Four estimates tested against bounds for Rydberg atoms with blockade on a graph of seven sites and 15 bonds

The bonds ⟨ij⟩ are 1–2, 1–3, 1–4, 2–3, 2–4, 2–5, 2–6, 3–4, 3–5, 3–6, 4–5, 4–6, 4–7, 5–7, 6–7. Each atom is 0 or 1 (excited, at energy δ), and bonded atoms are never both excited. Each allowed flip has amplitude −g. On which side of the lowest eigenvalue E₀ do the usual estimates from three moments of a state φ fall?
  (a) g = 1; δ = −1; φ is built from a configuration of lowest energy
  (b) g = 1; δ = 2; φ is built from a configuration of lowest energy

Bounds are rounded outwards (lower ones down, upper ones up), while estimates and Ritz values are rounded to the nearest. Percentages come from the rounded numbers as printed.

(a) No off-diagonal element is positive, so by Perron–Frobenius some ground state is nonnegative and has every symmetry. Up to the site permutations (2 3) and (5 6), the amplitudes (with their weights) are ψ₁ on 0000000 (1), ψ₂ on 1000000 (1), ψ₃ on 0100000 (2), ψ₄ on 0001000 (1), ψ₅ on 0000100 (2), ψ₆ on 0000001 (1), ψ₇ on 1000100 (2), ψ₈ on 1000001 (1), ψ₉ on 0100001 (2), ψ₁₀ on 0000110 (1), ψ₁₁ on 1000110 (1). The weight w counts the configurations that share an amplitude. H is symmetric for the squared norm Σ wψ², and ⟨H⟩ = Σ wψ(Hψ)/Σ wψ². On the amplitudes, H acts as
  (Hψ)₁ = −ψ₂ − 2ψ₃ − ψ₄ − 2ψ₅ − ψ₆
  (Hψ)₂ = −ψ₁ − ψ₂ − 2ψ₇ − ψ₈
  (Hψ)₃ = −ψ₁ − ψ₃ − ψ₉
  (Hψ)₄ = −ψ₁ − ψ₄
  (Hψ)₅ = −ψ₁ − ψ₅ − ψ₇ − ψ₁₀
  (Hψ)₆ = −ψ₁ − ψ₆ − ψ₈ − 2ψ₉
  (Hψ)₇ = −ψ₂ − ψ₅ − 2ψ₇ − ψ₁₁
  (Hψ)₈ = −ψ₂ − ψ₆ − 2ψ₈
  (Hψ)₉ = −ψ₃ − ψ₆ − 2ψ₉
  (Hψ)₁₀ = −2ψ₅ − 2ψ₁₀ − ψ₁₁
  (Hψ)₁₁ = −2ψ₇ − ψ₁₀ − 3ψ₁₁

φ = (0, 0, 0, 0, 0, 0, 0, 0, 0, 0, 1) has Hφ = (0, 0, 0, 0, 0, 0, −1, 0, 0, −1, −3) and H²φ = (0, 2, 0, 0, 2, 0, 5, 0, 0, 5, 12). Its means of H, H² and H³ are −3, 12, −51, so its energy is η = −3, with variance σ² = 3 and third central moment κ = 3. In the span of φ and Hφ, the Ritz values are η + y ± √(y² + σ²) with y = κ/(2σ²), here −5/2 ± √(1/4 + 3) ≈ −4.303, −0.697, and φ's squared overlap with the lower state is p = [1 + y/√(y² + σ²)]/2 ≈ 0.639.

For any positive ψ, the lowest level is a weighted average of the entry-by-entry ratios Hψ/ψ, as the overlap of ψ with that nonnegative ground state shows. So the least ratio is a lower bound (Barta), while ⟨H⟩ is an upper bound. ψ = (22, 27, 8, 6, 23, 14, 35, 14, 8, 34, 53) gives Hψ = (−109, −133, −38, −28, −114, −66, −173, −69, −38, −167, −263), with ratios of about −4.95, −4.93, −4.75, −4.67, −4.96, −4.71, −4.94, −4.93, −4.75, −4.91, −4.96. The least gives E₀ ≥ −263/53 ≥ −4.9623, and ⟨H⟩ = (−2398 − 3591 − 608 − 168 − 5244 − 924 − 12110 − 966 − 608 − 5678 − 13939)/(484 + 729 + 128 + 36 + 1058 + 196 + 2450 + 196 + 128 + 1156 + 2809) ≤ −4.9342.

Hence −4.9623 ≤ E₀ ≤ −4.9342, a gap of 1.5% of the trial energy's depth below the best unsymmetrized configuration (at −3). Numerically (uncertified) E₀ ≈ −4.9360, so the lower bound has 94% of the slack.

Set against that enclosure, the estimates from φ (with the Ritz values and p unrounded) are
  Weinstein, η − σ: −4.732, above E₀
  Temple, η − σ²/(β − η) with the upper Ritz value for β: −4.303, above E₀
  Davidson, which multiplies the lower Ritz value's gain on η by 2 − p: −4.774, above E₀
  connected moments, η − σ⁴/κ: −6.000, below E₀
Temple's formula has returned the lower Ritz value, an upper bound: it needs a β that is at most the second level. Weinstein's interval η ± σ always holds some level, but here not the lowest.

(b) Now
  (Hψ)₁ = −ψ₂ − 2ψ₃ − ψ₄ − 2ψ₅ − ψ₆
  (Hψ)₂ = −ψ₁ + 2ψ₂ − 2ψ₇ − ψ₈
  (Hψ)₃ = −ψ₁ + 2ψ₃ − ψ₉
  (Hψ)₄ = −ψ₁ + 2ψ₄
  (Hψ)₅ = −ψ₁ + 2ψ₅ − ψ₇ − ψ₁₀
  (Hψ)₆ = −ψ₁ + 2ψ₆ − ψ₈ − 2ψ₉
  (Hψ)₇ = −ψ₂ − ψ₅ + 4ψ₇ − ψ₁₁
  (Hψ)₈ = −ψ₂ − ψ₆ + 4ψ₈
  (Hψ)₉ = −ψ₃ − ψ₆ + 4ψ₉
  (Hψ)₁₀ = −2ψ₅ + 4ψ₁₀ − ψ₁₁
  (Hψ)₁₁ = −2ψ₇ − ψ₁₀ + 6ψ₁₁

φ = (1, 0, 0, 0, 0, 0, 0, 0, 0, 0, 0) has Hφ = (0, −1, −1, −1, −1, −1, 0, 0, 0, 0, 0) and H²φ = (7, −2, −2, −2, −2, −2, 2, 2, 2, 2, 0). Its means of H, H² and H³ are 0, 7, 14, so η = 0, with σ² = 7 and κ = 14. The Ritz values are 1 ± √(1 + 7) ≈ −1.828, 3.828, and p ≈ 0.677.

ψ = (59, 20, 16, 15, 18, 20, 7, 7, 6, 7, 3) gives Hψ = (−123, −40, −33, −29, −37, −38, −13, −12, −12, −11, −3), with ratios of about −2.08, −2, −2.06, −1.93, −2.06, −1.9, −1.86, −1.71, −2, −1.57, −1. The least gives E₀ ≥ −123/59 ≥ −2.0848, and ⟨H⟩ = (−7257 − 800 − 1056 − 435 − 1332 − 760 − 182 − 84 − 144 − 77 − 9)/(3481 + 400 + 512 + 225 + 648 + 400 + 98 + 49 + 72 + 49 + 9) ≤ −2.0420.

Hence −2.0848 ≤ E₀ ≤ −2.0420, a gap of 2.1% of the trial energy's depth below the best unsymmetrized configuration (at 0). Numerically E₀ ≈ −2.0439, so the lower bound has 96% of the slack.

Set against that enclosure, the estimates from φ (with the Ritz values and p unrounded) are
  Weinstein: −2.646, below E₀
  Temple: −1.828, above E₀
  Davidson: −2.419, below E₀
  connected moments: −3.500, below E₀